Delsarte–Yudin and Cohn–Woo three-point bounds for 13 particles on the sphere S² with the image-screened repulsion 1/r − 1/√(r² + 0.25)

N = 13 classical particles lie on the unit sphere in ℝ³, and r is the chord between two. The energy E sums 1/r − 1/√(r² + 0.25) over all 78 pairs, and E₀ is its minimum.

Bounds are rounded outwards (lower ones down, upper ones up). The percentages that pairs and triples leave or close come from the printed bounds.

Write 1/r − 1/√(r² + 0.25) as f(t), with t = x·y = 1 − r²/2. The zonal polynomials of S² are P₁ = t, P₂ = (3t² − 1)/2, P₃ = (5t³ − 3t)/2, P₄ = (35t⁴ − 30t² + 3)/8, P₅ = (63t⁵ − 70t³ + 15t)/8, P₆ = (231t⁶ − 315t⁴ + 105t² − 5)/16, … By the addition theorem, each structure factor S_k = 1 + (2/13) Σ_pairs P_k(t) is a sum of squares. For h = Σ c_k P_k,
E = 84.5 c₀ − 6.5 h(1) + Σ_pairs (f − h) + 6.5 Σ_(k≥1) c_k S_k,
so E₀ ≥ 84.5 c₀ − 6.5 h(1) if h ≤ f and c₁, c₂, … ≥ 0.

Where should h touch f? The uniform moments are ⟨t^j⟩ = 0, 1/3, 0, 1/5, 0, 1/7, … If S₁ to S_m vanished, a particle's 12 partners would have Σ t^j = 13⟨t^j⟩ − 1 = −1, 10/3, −1, 8/5, −1, 6/7, … up to j = m. Rule m, the Gauss or Radau quadrature for these sums, puts w partners at each root t of a polynomial. As f's derivatives are nonnegative, its Hermite interpolant there is an h ≤ f. Each has c_k ≥ 0, and proves E₀ ≥ 6.5 Σ w f. The last column is the rule's own 1 + Σ w P_(m+1)(t), which no real configuration can make negative. All entries are calculated from the unrounded t and w.
m | polynomial | t (w) | f(t) | lower bound | S_(m+1)
1 | 12t + 1 | −1/12 (12) | 0.03610 | 2.81 | −4.9
2 | (t + 1)(33t − 7) | −1 (2.93), 7/33 (9.08) | 0.01493, 0.05655 | 3.619 | −4.6
3 | 27t² + 6t − 7 | −0.632 (5.68), 0.410 (6.32) | 0.02005, 0.08434 | 4.204 | −2.2
4 | (t + 1)(35t² − 2t − 7) | −1 (1.16), −0.420 (5.59), 0.477 (5.25) | 0.01493, 0.02452, 0.09928 | 4.3916 | −0.78
5 | 20t³ + 15t² − 6t − 3 | −0.898 (1.91), −0.341 (5.08), 0.489 (5.01) | 0.01611, 0.02660, 0.1026 | 4.4193 | 3.2
At m = 6, the rule has a root outside (−1, 1). Rule 5 has S₇ = 3.5, S₈ = −1.7, S₉ = 0.55, S₁₀ = 0.83, S₁₁ = 0.74. Imposing S_k ≥ 0 up to k = 20 gives 4.4252.

For an explicit h of degree 5, round the nodes to −0.9, −0.9, −0.3, −0.3, 0.5, 0.5 (doubled where h is tangent). Calculated unrounded and shown to 6 decimals, f's divided differences are
order 0: 0.016085, 0.016085, 0.027825, 0.027825, 0.105573, 0.105573
order 1: 0.012305, 0.019566, 0.030687, 0.097185, 0.284458
order 2: 0.012102, 0.018534, 0.083123, 0.234092
order 3: 0.010721, 0.046135, 0.188711
order 4: 0.025296, 0.10184
order 5: 0.054674
h = 0.016085 + 0.012305(t + 0.9) + 0.012102(t + 0.9)² + 0.010721(t + 0.9)²(t + 0.3) + 0.025296(t + 0.9)²(t + 0.3)² + 0.054674(t + 0.9)²(t + 0.3)²(t − 0.5)
= 0.039418 + 0.051224t + 0.066002t² + 0.114077t³ + 0.129177t⁴ + 0.054674t⁵
= 0.087255 + 0.143102 P₁ + 0.117817 P₂ + 0.06993 P₃ + 0.029526 P₄ + 0.006943 P₅.
Here f − h = (t + 0.9)²(t + 0.3)²(t − 0.5)² f⁽⁶⁾(ξ)/720 ≥ 0, h(1) = 0.454573 and E₀ ≥ 4.418.

Could real particles follow rule 5? Call its shells A, B, C. The polynomials ℓ_a = Σ ℓ_ak P_k that are 1 on shell a and 0 on the others are 0.2153 − 0.1917 P₁ + 0.863 P₂, 0.2295 − 0.8837 P₁ − 1.4415 P₂, 0.5552 + 1.0754 P₁ + 0.5784 P₂. Sums of their products would be uniform averages, so a pair in shell c, at t, would carry 13 Σ ℓ_ak ℓ_bk P_k(t)/n_k − ℓ_a(1)δ_bc − ℓ_b(1)δ_ac triangles with the other sides a and b, where n_k = 1, 3, 5 counts harmonics. The table uses the unrounded t and ℓ, and takes each triangle on one of its sides.
ab on c | Gram determinant | count
AA on A | −2.868 | 0.061
AB on A | −1.28 | −0.217
AC on A | −0.063 | 1.068
BB on A | −0.249 | 1.48
BC on A | 0.138 | 3.816
CC on A | −0.716 | 0.124
BB on B | 0.571 | 1.964
BC on B | 0.642 | 1.558
CC on B | 0.241 | 2.014
CC on C | 0.516 | 1.919
The count is negative for AB on A. The count is positive, although a negative determinant forbids the triangle, for AA on A, AC on A, BB on A and CC on A.

For three distinct particles x, y, z let u = x·y, v = x·z, p = y·z − uv and q = (1 − u²)(1 − v²). The zonal polynomials of the azimuths about x become Q₀ = 1, Q₁ = p, Q₂ = 2p² − q, Q₃ = 4p³ − 3pq, Q₄ = 8p⁴ − 8p²q + q², Q₅ = 16p⁵ − 20p³q + 5pq², … Averaged over triples, M_k[i, j] = 11⟨u^i v^j Q_k⟩ + ⟨u^(i+j) (1 − u²)^k⟩ is positive semidefinite, by the same addition theorem, and the Gram determinant requires q ≥ p². A semidefinite program adds this up to total degree D, and interval arithmetic verifies its bound.
D | moments | nearest shells t (w) with w > 0.06, uncertified | lower bound | seconds
10 | 66 | …, −0.91 (0.8), −0.49 (3.6), −0.16 (2.1), 0.48 (3.8), 0.55 (1.1) | 4.4339 | 0.3
12 | 101 | …, −0.53 (2.6), −0.26 (2.8), 0.17 (0.3), 0.45 (3.1), 0.56 (1.8) | 4.4469 | 0.9
14 | 146 | …, −0.41 (3.1), −0.17 (1.4), 0.35 (1.3), 0.51 (3.4), 0.59 (0.4) | 4.4526 | 3.4
16 | 203 | …, −0.49 (2.9), −0.26 (2.1), 0.05 (0.4), 0.41 (2.2), 0.54 (2.7) | 4.4569 | 34

The best of 1000 numerical descents has, numerically, the point group C2v, 6 kinds of site (4 + 2 + 2 + 2 + 2 + 1) and the Delaunay coordinations 4 (×1), 5 (×10), 6 (×2), with t from −0.999 to 0.611. Its verified energy gives 4.4569 ≤ E₀ ≤ 4.4723. Pairs alone leave 1.1% of the upper bound. Triples close 18.5% of that at D = 10, 46.1% at D = 12, 58.2% at D = 14 and 67.3% at D = 16, leaving 0.34%.

At D = 12 the gain over pairs (uncertified) falls to 2% without M₁, 49% without M₂, 50% without M₃ and 70% without M₄. It stays above 95% without any one of q ≥ p², M₀ and M₅. These tests don't cover the other constraints. At D = 16, S₁ to S₉ are 0.00030, 0.0026, 0.0018, 0.012, 0.14, 3.6, 1.5, 0.35, 0.070 in the relaxed optimum and 9.0×10⁻⁵, 0.0016, 0.017, 0.0070, 0.25, 3.4, 1.6, 0.41, 0.058 in the trial. On the trial, the certificate's slack comes from penalized triangles (32%), M₄ (19%), M₃ (10%), M₂ (10%), M₀ (9%), M₁ (8%), M₇ (6%) and smaller terms (6%). No pair's slack can exceed the gap, so interval bounds on it show that a ground state has every r ≥ 0.52.